# A lower bound that keeps the on-site repulsion, by freezing one spin at a time: the π electrons of the pentadienyl cation with its C4–C5 bond stretched to 1.60 Å

The pentadienyl cation (C₅H₇⁺, SMILES C=C[CH+]C=C, with its heavy atoms numbered from the left), with its C4–C5 bond stretched from 1.36 to 1.60 Å. Bond lengths in Å: C1–C2 1.36; C2–C3, C3–C4 1.40. We keep 4 electrons in 5 atom-centred combinations of RHF/6-31G orbitals, and freeze the other 32. They are 1 = p(C1), 2 = p(C2), 3 = p(C3), 4 = p(C4), 5 = p(C5). Only the Coulomb integrals (pp|qq) are kept, and the mean field of the others is included in h.

H = Σ h_pq E_pq + ½ Σ (pq|rs) (E_pq E_rs − δ_qr E_ps), where E_pq = a†_p↑ a_q↑ + a†_p↓ a_q↓. It is defined by these rounded integrals, in millihartree, with h_pq = h_qp and (pq|rs) = (qp|rs) = (rs|pq). Any others are zero.
h11 = −1106, h22 = −1323, h33 = −1353, h44 = −1293, h55 = −1024, h12 = −142, h13 = 8, h14 = 4, h23 = −136, h24 = 11, h25 = 4, h34 = −134, h35 = 6, h45 = −97
(11|11) = 616, (11|22) = 327, (11|33) = 206, (11|44) = 138, (11|55) = 103, (22|22) = 630, (22|33) = 322, (22|44) = 201, (22|55) = 131, (33|33) = 639, (33|44) = 321, (33|55) = 192, (44|44) = 611, (44|55) = 293, (55|55) = 605

Proved bounds are rounded outwards, gaps and percentages come from the printed bounds, and a number after “at most” is rounded up. Means, estimates and other approximate numbers below are rounded one at a time, so a list of them can miss its exact total in the last digit, and one that shows as zero may just be small.

The aim is to bound the lowest energy E of 4 electrons from below, by an argument whose matrices have only one row for each orbital. Write n1 = E_11, T12 = E_12 + E_21 and so on, and |A|² = A†A.

## A trial state

For an upper bound use a Gutzwiller state ψ. Start from the determinant with these molecular orbitals, given as unnormalized combinations of orbitals 1 to 5:
two electrons in each of (−4, 0, 13, 20, 16) and (20, 20, 11, 0, −4)
Expand it in occupations of the original orbitals, and multiply each term by g_p for every doubly occupied p, with g = (0.45, 0.85, 0.65, 0.8, 0.35).
Summing exactly over its 100 determinants gives, for the occupations and the main hops,
⟨n1⟩ ≈ 0.75, ⟨n2⟩ ≈ 0.99, ⟨n3⟩ ≈ 0.66, ⟨n4⟩ ≈ 1.01, ⟨n5⟩ ≈ 0.59, ⟨T12⟩ ≈ 1.55, ⟨T23⟩ ≈ 0.97, ⟨T34⟩ ≈ 1.22, ⟨T45⟩ ≈ 1.35
The one-electron part of H has the mean −5582.5 and the repulsion 1525.4, both rounded up, so E ≤ −4057.1.

## Dropping the fluctuations

Measure the charges from round values near their means, δn = n − (0.7, 1, 0.7, 1, 0.6), and let W = ½ Σ (pp|qq) δn_p δn_q, summed over all p and q. Then
H − W = −2492.715 − 311.8 n1 − 274.1 n2 − 322.8 n3 − 289.4 n4 − 333 n5 − 142 T12 + 8 T13 + 4 T14 − 136 T23 + 11 T24 + 4 T25 − 134 T34 + 6 T35 − 97 T45
Call the matrix of this one-electron operator F. Its eigenvalues, rounded down and checked exactly, are −517.9, −431.3, −333.3, −186 and −62.8. The Coulomb matrix (pp|qq) is positive definite, so dropping W and filling the lowest levels gives Onsager's bound, E ≥ −2492.715 − 2·517.9 − 2·431.3 = −4391.115.

That is about 334.0 below the upper bound, and ⟨W⟩ in ψ accounts for 282.8 of it, because hopping keeps the charges fluctuating:
⟨δn1²⟩ ≈ 0.30, ⟨δn2²⟩ ≈ 0.37, ⟨δn3²⟩ ≈ 0.35, ⟨δn4²⟩ ≈ 0.38, ⟨δn5²⟩ ≈ 0.28

## How much on-site repulsion can be kept

The next argument can handle on-site terms ½ u_p δn_p², so take as much of them out of W as leaves the rest a sum of squares. Then Σ u_p c_p² can't exceed Σ (pp|qq) c_p c_q for any charges c that add up to zero. The tightest limits from moving one charge between two orbitals, along with the tightest for each orbital, are
u1 + u2 ≤ 592, u2 + u3 ≤ 625, u3 + u4 ≤ 608, u4 + u5 ≤ 630
W is smallest on a pattern of charges near c = (1, −2, 2, −2, 1), which gives the limit u1 + 4 u2 + 4 u3 + 4 u4 + u5 ≤ 3447.
Each unit of u_p gains about ½ ⟨δn_p²⟩, and the estimates here use unrounded values. Equal values can go up to about 244, for an estimated gain of 205. By this estimate, it is better to spend where the fluctuation is largest for its coefficient in these limits. Within the limits from every possible c, we maximize a weighted sum of the √(u_p + ū), where ū is the limit for equal values. We try weighting by the fluctuations, and then by how fast each u_p raises the next argument's bound, and keep the u with the higher bound. Tuning numerically gives
u = (348, 208, 244, 228, 352), with an estimated gain of 226.
With these values, the rest of W is smallest on a pattern of charges near c = (−1, 2, −2, 3, −2), which gives the limit u1 + 4 u2 + 4 u3 + 9 u4 + 4 u5 ≤ 5667.
The δn add up to zero, so eliminate δn5 from W′ = W − ½ Σ u_p δn_p² and complete the square in each of the others in turn. The weights are about 158, 16, 11 and 1.2, all positive, so W′ ≥ 0, and dropping it leaves a Hubbard model.

## Freezing one spin at a time

Let z_p = n_p − 1 and s_pσ = 2 a†_pσ a_pσ − 1, which is ±1. Then ½ u_p z_p² = Δ_p (1 + s_p↑ s_p↓), with Δ = u/4. Following Langer and Mattis, give half of this interaction to each spin. The up electrons then move in a potential ±Δ_p that the down electrons set:
K↑ = Σ M_pq (a†_p↑ a_q↑ − ½ δ_pq), with M_pq = f_pq + δ_pq Δ_p s_p↓,
and likewise for K↓. Off the diagonal, f = F. On it, f_pp = F_pp − u_p z̄_p − μ − v_p, where z̄ = z − δn is roughly the mean of z, and μ is a chemical potential, which is tuned, and usually puts zero between the filled and empty eigenvalues of f, or near a half-filled one. The terms v_p z_p are held back to cancel ones that the squares will produce, so v is adjusted to match those, both before and after the squares are rounded. Take
Δ = (87, 52, 61, 57, 88)
z̄ = (−0.3, 0, −0.3, 0, −0.4)
μ = −349
v = (32.6, 0.9, 13.4, 2.6, 48.8)
Then f has the diagonal (109, 74, 86, 57, 108). The constant gains tr F + Σ Δ + ½ Σ u z̄² + μ Σ z, and becomes −2492.715 − 1531.1 + 345 + 54.8 + 349 = −3275.015. So
H ≥ K↑ + K↓ − 3275.015 + 32.6 z1 + 0.9 z2 + 13.4 z3 + 2.6 z4 + 48.8 z5

For two vectors χ and φ, let C = Σ χ_p a_p↑ and B = Σ (Mφ)_p a_p↑. The s_p↓ commute with every a_q↑, so B†B + BB† is just |Mφ|², and the terms with six fermion operators cancel between these two squares:
|wC + B|² + |wC† − B†|² = w² |χ|² + |Mφ|² + w ([C†, B] + [B†, C])
If the χ and φ run over dual bases, the commutators add up to 4K↑. Since s² = 1, |Mφ|² = φ·Qφ + 2 Σ Δ_p φ_p (fφ)_p s_p↓, where Q = f² + Δ². So, dividing by 4w and adding the two spins,
K↑ + K↓ ≥ −Σ (w |χ|² + φ·Qφ/w)/2 − Σ r_p z_p, with r_p = Δ_p Σ φ_p (fφ)_p/w,
where the unlabelled sums run over the basis, and each member has its own w > 0. Call the first sum the cost. The lower triangle of Q, rounded, is
1: 39694
2: −27030, 46977
3: 20336, −24346, 47669
4: −1970, 18709, −21208, 34000
5: −908, −1155, 13618, −16765, 28869

## Choosing the basis

The simplest choice makes χ = φ each orbital in turn, with w = √Q_pp. The cost is then about 199 + 217 + 218 + 184 + 170 = 988, which would give about −4263 if the terms in z still cancelled. That wastes the off-diagonal part of Q. Replacing the basis vector φ⁽ᵏ⁾ by φ⁽ᵏ⁾ − x φ⁽ʲ⁾, and χ⁽ʲ⁾ by χ⁽ʲ⁾ + x χ⁽ᵏ⁾, keeps the bases dual. To second order it is best at x = Q_jk/(w_j (w_j + w_k)), where it gains Q_jk²/(2 w_j w_k (w_j + w_k)). These are the pairs with a Q_jk that is not rounded to zero, or the twelve largest if there are more, worked out from the unrounded Q.

| j, k | x | estimated gain |
| --- | --- | --- |
| 1, 2 | −0.33 | 20.3 |
| 1, 3 | 0.24 | 11.4 |
| 1, 4 | −0.03 | 0.1 |
| 1, 5 | −0.01 | 0.0 |
| 2, 3 | −0.26 | 14.4 |
| 2, 4 | 0.22 | 10.9 |
| 2, 5 | −0.01 | 0.0 |
| 3, 4 | −0.24 | 13.9 |
| 3, 5 | 0.16 | 6.4 |
| 4, 5 | −0.26 | 12.7 |

No basis can bring the cost below the trace of √Q, which is about 898. That is reached when Σ w χχᵀ = √Q, so take the χ from completing squares in √Q, which to first order gives the x above. We choose the basis before the last adjustment of v, and so with a Q slightly different from the one shown. The dual vectors φ form a triangular matrix. Round it to one decimal, move entries below its diagonal by 0.1 where that lowers the cost, and drop those that gain almost nothing. The χ are then the exact duals of the φ, and are shown rounded. Each w is near √(φ·Qφ/|χ|²), and each cost (w |χ|² + φ·Qφ/w)/2 is rounded up.

| φ | χ | φ·Qφ | w | cost |
| --- | --- | --- | --- | --- |
| (1, 0, 0, 0, 0) | (1, −0.4, 0.28, 0.02, −0.02) | 39694 | 179 | 221.8 |
| (0.4, 1, 0, 0, 0) | (0, 1, −0.2, 0.34, −0.02) | 31704 | 166 | 191.5 |
| (−0.2, 0.2, 1, 0, 0) | (0, 0, 1, −0.2, 0.16) | 35425 | 182 | 194.3 |
| (−0.2, −0.3, 0.2, 1, 0) | (0, 0, 0, 1, −0.3) | 20853 | 138 | 150.8 |
| (0, −0.1, −0.1, 0.3, 1) | (0, 0, 0, 0, 1) | 19987 | 141 | 141.4 |

They give r ≈ (33.1, 0.7, 13.6, 2.6, 48.6). Since |z_p| ≤ 1, what is left of Σ (v_p − r_p) z_p is at least −1.1. Hence
E ≥ −3275.015 − 221.8 − 191.5 − 194.3 − 150.8 − 141.4 − 1.1 = −4175.915
which closes 64% of the gap between Onsager's bound and the upper bound.

## Where the slack is

The lower bound is at most 118.9 below the upper bound. Evaluating each nonnegative part in ψ shows where that slack lies.

| part | slack |
| --- | --- |
| W′, the repulsion that was dropped | 57.0 |
| the squares of the first row | 9.8 |
| the squares of the second row | 6.5 |
| the squares of the third row | 14.4 |
| the squares of the fourth row | 9.9 |
| the squares of the fifth row | 19.9 |
| rounding, and the leftover terms in z | 1.3 |
| rounding of the total and of the rows above | 0.1 |

## Result

So, rounding outwards, −4176.0 ≤ E ≤ −4057.1 is proved for this Hamiltonian. The window is 118.9 millihartree wide. Diagonalizing in floating point gives E ≈ −4062.0, which isn't part of the proof.

# The same method for two C–H σ bonds and one lone pair of pyrrolidine with its C5–H14 bond stretched to 1.30 Å

Pyrrolidine (C₄H₉N, SMILES C1CCNC1, with its heavy atoms numbered from the left), with its C5–H14 bond stretched from 1.09 to 1.30 Å. Bond lengths in Å: C5–H13 1.09. We keep 6 electrons in 5 atom-centred combinations of RHF/6-31G orbitals, and freeze the other 34. They are 1 = sp(C5→H13), 2 = s(H13), 3 = sp(N), 4 = sp(C5→H14), 5 = s(H14). Only the Coulomb integrals (pp|qq) and the larger exchange integrals (pq|pq) are kept, and the mean field of the others is included in h.

H = Σ h_pq E_pq + ½ Σ (pq|rs) (E_pq E_rs − δ_qr E_ps), where E_pq = a†_p↑ a_q↑ + a†_p↓ a_q↓. It is defined by these rounded integrals, in units of 10 millihartree, with h_pq = h_qp and (pq|rs) = (qp|rs) = (rs|pq). Any others are zero.
h11 = −253, h22 = −193, h33 = −223, h44 = −250, h55 = −190, h12 = −41, h13 = −1, h14 = −6, h15 = −4, h24 = −4, h25 = −5, h34 = −6, h35 = 1, h45 = −29
(11|11) = 81, (11|22) = 50, (11|33) = 29, (11|44) = 64, (11|55) = 34, (22|22) = 82, (22|33) = 22, (22|44) = 37, (22|55) = 24, (33|33) = 73, (33|44) = 30, (33|55) = 23, (44|44) = 76, (44|55) = 44, (55|55) = 76
(14|14) = 7

The aim is to bound the lowest energy E of 6 electrons from below, by an argument whose matrices have only one row for each orbital.

## A trial state

For an upper bound use a Gutzwiller state ψ. Start from the determinant with these molecular orbitals, given as unnormalized combinations of orbitals 1 to 5:
two electrons in each of (1, 1, 0, 0, 0), (0, 0, 20, 1, −1) and (0, 0, 0, 9, 10)
Expand it in occupations of the original orbitals, and multiply each term by g_p for every doubly occupied p, with g = (0.95, 0.75, 0.85, 0.9, 0.65).
Summing exactly over its 36 determinants gives, for the occupations and the main hops,
⟨n1⟩ ≈ 1.10, ⟨n2⟩ ≈ 0.90, ⟨n3⟩ ≈ 1.99, ⟨n4⟩ ≈ 1.05, ⟨n5⟩ ≈ 0.96, ⟨T12⟩ ≈ 1.96, ⟨T14⟩ ≈ 0.00, ⟨T25⟩ ≈ 0.00, ⟨T34⟩ ≈ 0.20, ⟨T45⟩ ≈ 1.92
The one-electron part of H has the mean −1477.9388 and the repulsion 563.0185, both rounded up, so E ≤ −914.92.

## Dropping the fluctuations

Measure the charges from round values near their means, δn = n − (1.1, 0.9, 2, 1, 1), and let W = ½ Σ (pp|qq) δn_p δn_q, summed over all p and q. Each exchange integral contributes ½ (pq|pq)(T_pq² − n_p − n_q) to H. Centre its square in the same way, and let
X = 3.5 T14²
Then
H − W − X = −769.815 − 6.9 n1 − 0.2 n2 − 8.8 n3 − 7.8 n4 − 3 n5 − 41 T12 − T13 − 6 T14 − 4 T15 − 4 T24 − 5 T25 − 6 T34 + T35 − 29 T45
Its eigenvalues, rounded down and checked exactly, are −50.56, −29.19, −8.97, 24.25 and 37.74. The Coulomb matrix (pp|qq) is positive definite, so dropping W and X and filling the lowest levels gives Onsager's bound, E ≥ −769.815 − 2·50.56 − 2·29.19 − 2·8.97 = −947.255.

That is about 32.34 below the upper bound, and ⟨W⟩ in ψ accounts for 25.24 of it, because hopping keeps the charges fluctuating:
⟨δn1²⟩ ≈ 0.41, ⟨δn2²⟩ ≈ 0.41, ⟨δn3²⟩ ≈ 0.01, ⟨δn4²⟩ ≈ 0.37, ⟨δn5²⟩ ≈ 0.37

## How much on-site repulsion can be kept

The next argument can handle on-site terms ½ u_p δn_p², so take as much of them out of W as leaves the rest a sum of squares. Then Σ u_p c_p² can't exceed Σ (pp|qq) c_p c_q for any charges c that add up to zero. The tightest limits from moving one charge between two orbitals, along with the tightest for each orbital, are
u1 + u2 ≤ 63, u1 + u4 ≤ 29, u2 + u4 ≤ 84, u3 + u4 ≤ 89, u4 + u5 ≤ 64
W is smallest on a pattern of charges near c = (−3, 1, 0, 3, −1), which gives the limit 9 u1 + u2 + 9 u4 + u5 ≤ 233.
Equal values can go up to about 11.4, for an estimated gain of 9.0. Tuning numerically gives
u = (6, 39, 13, 7, 36), with an estimated gain of 17.3.
With these values, the rest of W is smallest on a pattern of charges near c = (3, −2, 0, −3, 2), which gives the limit 9 u1 + 4 u2 + 9 u4 + 4 u5 ≤ 425.
The δn add up to zero, so eliminate δn5 from W′ = W − ½ Σ u_p δn_p² and complete the square in each of the others in turn. The weights are about 24, 6.6, 24 and 0.44, all positive, so W′ ≥ 0, and dropping it leaves a Hubbard model.

## Freezing one spin at a time

Take
Δ = (1.5, 9.75, 3.25, 1.75, 9)
z̄ = (0.1, −0.1, 1, 0, 0)
μ = 0
v = (−0.1, 1.5, −3, −0.2, 0.2)
Then f has the diagonal (−7.4, 2.2, −18.8, −7.6, −3.2). The constant gains tr F + Σ Δ + ½ Σ u z̄² + μ Σ z, and becomes −769.815 − 26.7 + 25.25 + 6.725 = −764.54. So
H ≥ K↑ + K↓ − 764.54 − 0.1 z1 + 1.5 z2 − 3 z3 − 0.2 z4 + 0.2 z5

The lower triangle of Q, rounded, is
1: 1791
2: 257, 1822
3: 58, 60, 402
4: 376, 413, 135, 990
5: 420, 285, 156, 351, 974

## Choosing the basis

The simplest choice makes χ = φ each orbital in turn, with w = √Q_pp. The cost is then about 42.3 + 42.7 + 20.1 + 31.5 + 31.2 = 167.8, which would give about −932.3 if the terms in z still cancelled. That wastes the off-diagonal part of Q. These are the pairs with a Q_jk that is not rounded to zero, or the twelve largest if there are more, worked out from the unrounded Q.

| j, k | x | estimated gain |
| --- | --- | --- |
| 1, 2 | 0.07 | 0.22 |
| 1, 3 | 0.02 | 0.03 |
| 1, 4 | 0.12 | 0.72 |
| 1, 5 | 0.14 | 0.91 |
| 2, 3 | 0.02 | 0.03 |
| 2, 4 | 0.13 | 0.85 |
| 2, 5 | 0.09 | 0.41 |
| 3, 4 | 0.13 | 0.28 |
| 3, 5 | 0.15 | 0.38 |
| 4, 5 | 0.18 | 1.00 |

No basis can bring the cost below the trace of √Q, which is about 163.6. That is reached when Σ w χχᵀ = √Q, so take the χ from completing squares in √Q, which to first order gives the x above.

| φ | χ | φ·Qφ | w | cost |
| --- | --- | --- | --- | --- |
| (1, 0, 0, 0, 0) | (1, 0.1, 0, 0.11, 0.121) | 1791 | 42 | 43.1 |
| (−0.1, 1, 0, 0, 0) | (0, 1, 0, 0.1, 0.11) | 1788.4 | 42 | 42.76 |
| (0, 0, 1, 0, 0) | (0, 0, 1, 0.1, 0.11) | 402 | 20 | 20.28 |
| (−0.1, −0.1, −0.1, 1, 0) | (0, 0, 0, 1, 0.1) | 852.7 | 29 | 29.35 |
| (−0.1, −0.1, −0.1, −0.1, 1) | (0, 0, 0, 0, 1) | 808 | 28 | 28.43 |

They give r ≈ (−0.123, 1.492, −3.052, −0.196, 0.161). Since |z_p| ≤ 1, what is left of Σ (v_p − r_p) z_p is at least −0.13. Hence
E ≥ −764.54 − 43.1 − 42.76 − 20.28 − 29.35 − 28.43 − 0.13 = −928.59
which closes 58% of the gap between Onsager's bound and the upper bound.

## Where the slack is

The lower bound is at most 13.67 below the upper bound.

| part | slack |
| --- | --- |
| W′, the repulsion that was dropped | 7.90 |
| X, the exchange squares | 3.48 |
| the squares of the first row | 0.44 |
| the squares of the second row | 0.18 |
| the squares of the third row | 0.58 |
| the squares of the fourth row | 0.74 |
| the squares of the fifth row | 0.14 |
| rounding, and the leftover terms in z | 0.21 |

## Result

So −928.59 ≤ E ≤ −914.92 is proved for this Hamiltonian. The window is 13.67 wide (about 137 millihartree). Diagonalizing in floating point gives E ≈ −915.28, which isn't part of the proof.

# The same method for 6 electrons in 5 orbitals of diaminocarbene with the three bonds at N3 each 16° out of plane

Diaminocarbene (CH₄N₂, SMILES N[C]N, with its heavy atoms numbered from the left), with the three bonds at N3 each 16° out of plane. Bond lengths in Å: N1–C 1.33; N3–H6 1.02. We keep 6 electrons in 5 atom-centred combinations of RHF/6-31G* orbitals, and freeze the other 18. They are 1 = sp(N3→H6), 2 = s(H6), 3 = sp(N3), 4 = p(N1), 5 = p(C). Only the Coulomb integrals (pp|qq) and the larger exchange integrals (pq|pq) are kept, and the mean field of the others is included in h.

H = Σ h_pq E_pq + ½ Σ (pq|rs) (E_pq E_rs − δ_qr E_ps), where E_pq = a†_p↑ a_q↑ + a†_p↓ a_q↓. It is defined by these rounded integrals, in units of 10 millihartree, with h_pq = h_qp and (pq|rs) = (qp|rs) = (rs|pq). Any others are zero.
h11 = −293, h22 = −209, h33 = −268, h44 = −195, h55 = −182, h12 = −43, h13 = −6, h14 = 1, h15 = −4, h23 = −5, h24 = −1, h25 = 1, h34 = −1, h35 = 14, h45 = −15
(11|11) = 94, (11|22) = 52, (11|33) = 68, (11|44) = 23, (11|55) = 33, (22|22) = 79, (22|33) = 39, (22|44) = 21, (22|55) = 24, (33|33) = 73, (33|44) = 22, (33|55) = 33, (44|44) = 68, (44|55) = 34, (55|55) = 63
(13|13) = 6

The aim is to bound the lowest energy E of 6 electrons from below, by an argument whose matrices have only one row for each orbital.

## A trial state

For an upper bound use a Gutzwiller state ψ. Start from the determinant with these molecular orbitals, given as unnormalized combinations of orbitals 1 to 5:
two electrons in each of (20, 17, 0, 0, 2), (0, 0, 20, 1, −5) and (0, 0, 1, 20, 6)
Expand it in occupations of the original orbitals, and multiply each term by g_p for every doubly occupied p, with g = (0.85, 0.8, 0.65, 0.65, 0.85).
Summing exactly over its 49 determinants gives, for the occupations and the main hops,
⟨n1⟩ ≈ 1.15, ⟨n2⟩ ≈ 0.84, ⟨n3⟩ ≈ 1.78, ⟨n4⟩ ≈ 1.71, ⟨n5⟩ ≈ 0.52, ⟨T12⟩ ≈ 1.93, ⟨T13⟩ ≈ 0.07, ⟨T23⟩ ≈ 0.06, ⟨T35⟩ ≈ −1.12, ⟨T45⟩ ≈ 1.30
The one-electron part of H has the mean −1537.908 and the repulsion 588.843, both rounded up, so E ≤ −949.06.

## Dropping the fluctuations

Measure the charges from round values near their means, δn = n − (1.2, 0.8, 1.8, 1.7, 0.5), and let W = ½ Σ (pp|qq) δn_p δn_q, summed over all p and q. Each exchange integral contributes ½ (pq|pq)(T_pq² − n_p − n_q) to H. Centre its square in the same way, and let
X = 3(T13 − 0.1)²
Then
H − W − X = −801.145 − 10.6 n1 − 5 n2 − 9.4 n3 − 12.4 n4 − 6 n5 − 43 T12 − 5.4 T13 + T14 − 4 T15 − 5 T23 − T24 + T25 − T34 + 14 T35 − 15 T45
Its eigenvalues, rounded down and checked exactly, are −52.16, −28.59, −11.12, 12.65 and 35.8. The Coulomb matrix (pp|qq) is positive definite, so dropping W and X and filling the lowest levels gives Onsager's bound, E ≥ −801.145 − 2·52.16 − 2·28.59 − 2·11.12 = −984.885.

That is about 35.83 below the upper bound, and ⟨W⟩ in ψ accounts for 26.75 of it, because hopping keeps the charges fluctuating:
⟨δn1²⟩ ≈ 0.40, ⟨δn2²⟩ ≈ 0.40, ⟨δn3²⟩ ≈ 0.18, ⟨δn4²⟩ ≈ 0.22, ⟨δn5²⟩ ≈ 0.34

## How much on-site repulsion can be kept

The next argument can handle on-site terms ½ u_p δn_p², so take as much of them out of W as leaves the rest a sum of squares. Then Σ u_p c_p² can't exceed Σ (pp|qq) c_p c_q for any charges c that add up to zero. The tightest limits from moving one charge between two orbitals, along with the tightest for each orbital, are
u1 + u2 ≤ 69, u1 + u3 ≤ 31, u3 + u5 ≤ 70, u4 + u5 ≤ 63
W is smallest on a pattern of charges near c = (−4, 1, 4, 0, −1), which gives the limit 16 u1 + u2 + 16 u3 + u5 ≤ 486.
Equal values can go up to about 14.0, for an estimated gain of 10.8. Tuning numerically gives
u = (13, 42, 8, 30, 28), with an estimated gain of 19.9.
With these values, the rest of W is smallest on a pattern of charges near c = (2, −1, −2, −1, 2), which gives the limit 4 u1 + u2 + 4 u3 + u4 + 4 u5 ≤ 277.
The δn add up to zero, so eliminate δn5 from W′ = W − ½ Σ u_p δn_p² and complete the square in each of the others in turn. The weights are about 25, 3.0, 1.1 and 0.69, all positive, so W′ ≥ 0, and dropping it leaves a Hubbard model.

## Freezing one spin at a time

Take
Δ = (3.25, 10.5, 2, 7.5, 7)
z̄ = (0.2, −0.2, 0.8, 0.7, −0.5)
μ = −2
v = (−0.5, 2.1, −1.3, −6, 3.1)
Then f has the diagonal (−10.7, 3.3, −12.5, −25.4, 6.9). The constant gains tr F + Σ Δ + ½ Σ u z̄² + μ Σ z, and becomes −801.145 − 43.4 + 30.25 + 14.51 − 2 = −801.785. So
H ≥ K↑ + K↓ − 801.785 − 0.5 z1 + 2.1 z2 − 1.3 z3 − 6 z4 + 3.1 z5

The lower triangle of Q, rounded, is
1: 2020
2: 340, 1997
3: 283, 293, 411
4: 72, −31, −173, 929
5: −118, 127, −47, 259, 535

## Choosing the basis

The simplest choice makes χ = φ each orbital in turn, with w = √Q_pp. The cost is then about 44.9 + 44.7 + 20.3 + 30.5 + 23.1 = 163.5, which would give about −965.3 if the terms in z still cancelled. That wastes the off-diagonal part of Q. These are the pairs with a Q_jk that is not rounded to zero, or the twelve largest if there are more, worked out from the unrounded Q.

| j, k | x | estimated gain |
| --- | --- | --- |
| 1, 2 | 0.08 | 0.32 |
| 1, 3 | 0.10 | 0.67 |
| 1, 4 | 0.02 | 0.03 |
| 1, 5 | −0.04 | 0.10 |
| 2, 3 | 0.10 | 0.73 |
| 2, 4 | −0.01 | 0.00 |
| 2, 5 | 0.04 | 0.12 |
| 3, 4 | −0.17 | 0.47 |
| 3, 5 | −0.05 | 0.05 |
| 4, 5 | 0.16 | 0.88 |

No basis can bring the cost below the trace of √Q, which is about 160.0. That is reached when Σ w χχᵀ = √Q, so take the χ from completing squares in √Q, which to first order gives the x above.

| φ | χ | φ·Qφ | w | cost |
| --- | --- | --- | --- | --- |
| (1, 0, 0, 0, 0) | (1, 0.1, 0.11, 0.08, −0.07) | 2020.2 | 44 | 45.7 |
| (−0.1, 1, 0, 0, 0) | (0, 1, 0.1, −0.02, 0.096) | 1949.3 | 44 | 44.59 |
| (−0.1, −0.1, 1, 0, 0) | (0, 0, 1, −0.2, −0.04) | 343 | 18 | 18.91 |
| (−0.1, 0, 0.2, 1, 0) | (0, 0, 0, 1, 0.2) | 871.3 | 29 | 30.11 |
| (0.1, −0.1, 0, −0.2, 1) | (0, 0, 0, 0, 1) | 448.5 | 21 | 21.18 |

They give r ≈ (−0.506, 2.045, −1.314, −5.952, 3.133). Since |z_p| ≤ 1, what is left of Σ (v_p − r_p) z_p is at least −0.16. Hence
E ≥ −801.785 − 45.7 − 44.59 − 18.91 − 30.11 − 21.18 − 0.16 = −962.435
which closes 63% of the gap between Onsager's bound and the upper bound.

## Where the slack is

The lower bound is at most 13.38 below the upper bound.

| part | slack |
| --- | --- |
| W′, the repulsion that was dropped | 6.89 |
| X, the exchange squares | 2.64 |
| the squares of the first row | 0.44 |
| the squares of the second row | 0.17 |
| the squares of the third row | 0.68 |
| the squares of the fourth row | 1.08 |
| the squares of the fifth row | 1.30 |
| rounding, and the leftover terms in z | 0.17 |
| rounding of the total and of the rows above | 0.01 |

## Result

So, rounding outwards, −962.44 ≤ E ≤ −949.06 is proved for this Hamiltonian. The window is 13.38 wide (about 134 millihartree). Diagonalizing in floating point gives E ≈ −949.40, which isn't part of the proof.